A donor in a square quantum well in a strong magnetic field

A unit charge sits at the origin, and the electron is kept to −0.5 < z < 1.5 by hard walls, with no image forces. In effective atomic units the nonrelativistic electron has H = ½(p + A)² − 500 − 1/r, with A = 500(−y, x, 0), so B = 1000, and the lowest Landau level is at 0. In the 3D continuum, enclose E, the lowest level with L_z = −2.

Bounds, including those on constants and percentages, are rounded outwards (lower ones down, upper ones up), as are the least and greatest depths. Gaps and percentages come from the printed numbers.

Binding is measured from the empty well's lowest level, (1/8)π² ≈ 1.233701.

The Landau level n costs 1000n. Let Vₙ(z) be the attraction's element between levels 0 and n. A unit charge at the origin has V₀ = √500·[(3 − 4ζ² + 4ζ⁴)g + 6ζ − 4ζ³]/8, with ζ = √500·|z| and g = √π exp(ζ²) erfc ζ. That peaks at (3/8)√(500π) ≤ 14.87, where (Vₙ/V₀)² = 1/12, 3/128 and 5/512 for n = 1, 2, 3, and falls as 1/|z| − 0.003/|z|³. On n ≥ 1, a computed matrix norm gives 1/r ≤ 0.53n√B, so the attraction and E use at most 0.53/√1000 + 1.2338/1000 ≤ 0.018 of those levels' cost. Completing the square on them puts E between the lowest levels of the 1D wells V₀ and
  W = V₀ + Y/0.982,  Y = Σ Vₙχₙ over all n ≥ 1.
Freezing z gives χₙ = Vₙ/(1000n), and Schur's test allows the smoothed χₙ = (1000n + ½p_z²)⁻¹Vₙ, taken on the whole line. The table's Y is summed from unrounded Vₙ.
z | axial attraction | V₀ | V₁ | V₂ | frozen Y | smoothed Y
0 | ∞ | 14.9 | 4.29 | 2.3 | 0.022 | 0.018
0.02 | 50.0 | 14.0 | 3.63 | 1.7 | 0.015 | 0.013
0.04 | 25.0 | 12.4 | 2.55 | 1.0 | 0.0071 | 0.0072
0.08 | 12.5 | 9.22 | 1.14 | 0.29 | 0.0013 | 0.0016
0.16 | 6.25 | 5.65 | 0.288 | 0.033 | 8.4e-5 | 9.8e-5
0.4 | 2.50 | 2.45 | 0.0252 | 6.2e-4 | 6.3e-7 | 6.6e-7

The nodes of u″ = −q²u, q² = 2(depth + ε), count the levels below ε. Take ε = −4.89 with the frozen W's greatest depth in each step, and ε = −3.13 with V₀'s least. Start from u(−0.5) = 0, and carry q and u′/u unrounded.
z | greatest | q | final u′/u | least | q | final u′/u
−0.5 to −0.23 | 4.14 | 1.22i | 3.84 | 1.97 | 1.52i | 3.91
−0.23 to −0.15 | 5.97 | 1.47 | 2.80 | 4.12 | 1.41 | 2.85
−0.15 to −0.11 | 7.54 | 2.30 | 2.33 | 5.94 | 2.37 | 2.36
−0.11 to −0.07 | 9.93 | 3.17 | 1.76 | 7.51 | 2.96 | 1.83
−0.07 to −0.04 | 12.4 | 3.88 | 1.24 | 9.9 | 3.68 | 1.35
−0.04 to −0.01 | 14.7 | 4.43 | 0.623 | 12.3 | 4.28 | 0.766
−0.01 to 0.03 | 14.9 | 4.47 | −0.182 | 13.2 | 4.49 | −0.0468
0.03 to 0.05 | 13.3 | 4.10 | −0.521 | 11.4 | 4.07 | −0.379
0.05 to 0.08 | 11.6 | 3.66 | −0.940 | 9.21 | 3.49 | −0.753
0.08 to 0.11 | 9.23 | 2.95 | −1.24 | 7.51 | 2.96 | −1.04
0.11 to 0.16 | 7.54 | 2.30 | −1.60 | 5.64 | 2.24 | −1.36
0.16 to 0.22 | 5.67 | 1.25 | −1.88 | 4.29 | 1.52 | −1.64
0.22 to 0.31 | 4.31 | 1.08i | −2.13 | 3.12 | 0.141i | −1.92
0.31 to 0.5 | 3.14 | 1.87i | −2.44 | 1.97 | 1.52i | −2.31
0.5 to 1.5 | 1.98 | 2.41i | −13.3 | 0.665 | 2.22i | 8.96 (after a node)
With 0 and 1 nodes, −4.89 ≤ E ≤ −3.13.

With fine steps, and χ₁ to χ_N smoothed and used in the trial f(z)(|0⟩ + Σχₙ|n⟩):
N | lower | upper | gap/binding | seconds
0 | −4.0479 | −4.0446 | 0.062% | 0.2
1 | −4.04767 | −4.04692 | 0.014% | 0.2
3 | −4.04764 | −4.04721 | 0.0081% | 0.2
10 | −4.04764 | −4.04724 | 0.0076% | 0.2
40 | −4.04764 | −4.04724 | 0.0076% | 0.2
Relative gaps use the electron's binding energy at the best upper bound, 5.280941. The adiabatic approximation, which keeps V₀ alone, has its level between −4.04494 and −4.04464. So the fine steps account for a gap of at most 0.0057%, and that approximation misses between 0.043% and 0.057% of the binding.

The adiabatic state has ⟨V₀⟩ ≈ 6.88, ⟨z⟩ ≈ 0.11 and √⟨z²⟩ ≈ 0.274 (uncertified), and rms distance from the axis √(6/1000) ≈ 0.0775.

Varying the lower wall's z at fixed width:
lower wall's z | lower | upper
0 | −0.08399 | −0.08387
−0.25 | −2.06102 | −2.06071
−0.5 | −4.04764 | −4.04724
−0.75 | −4.60314 | −4.60275
−1 | −4.70931 | −4.70893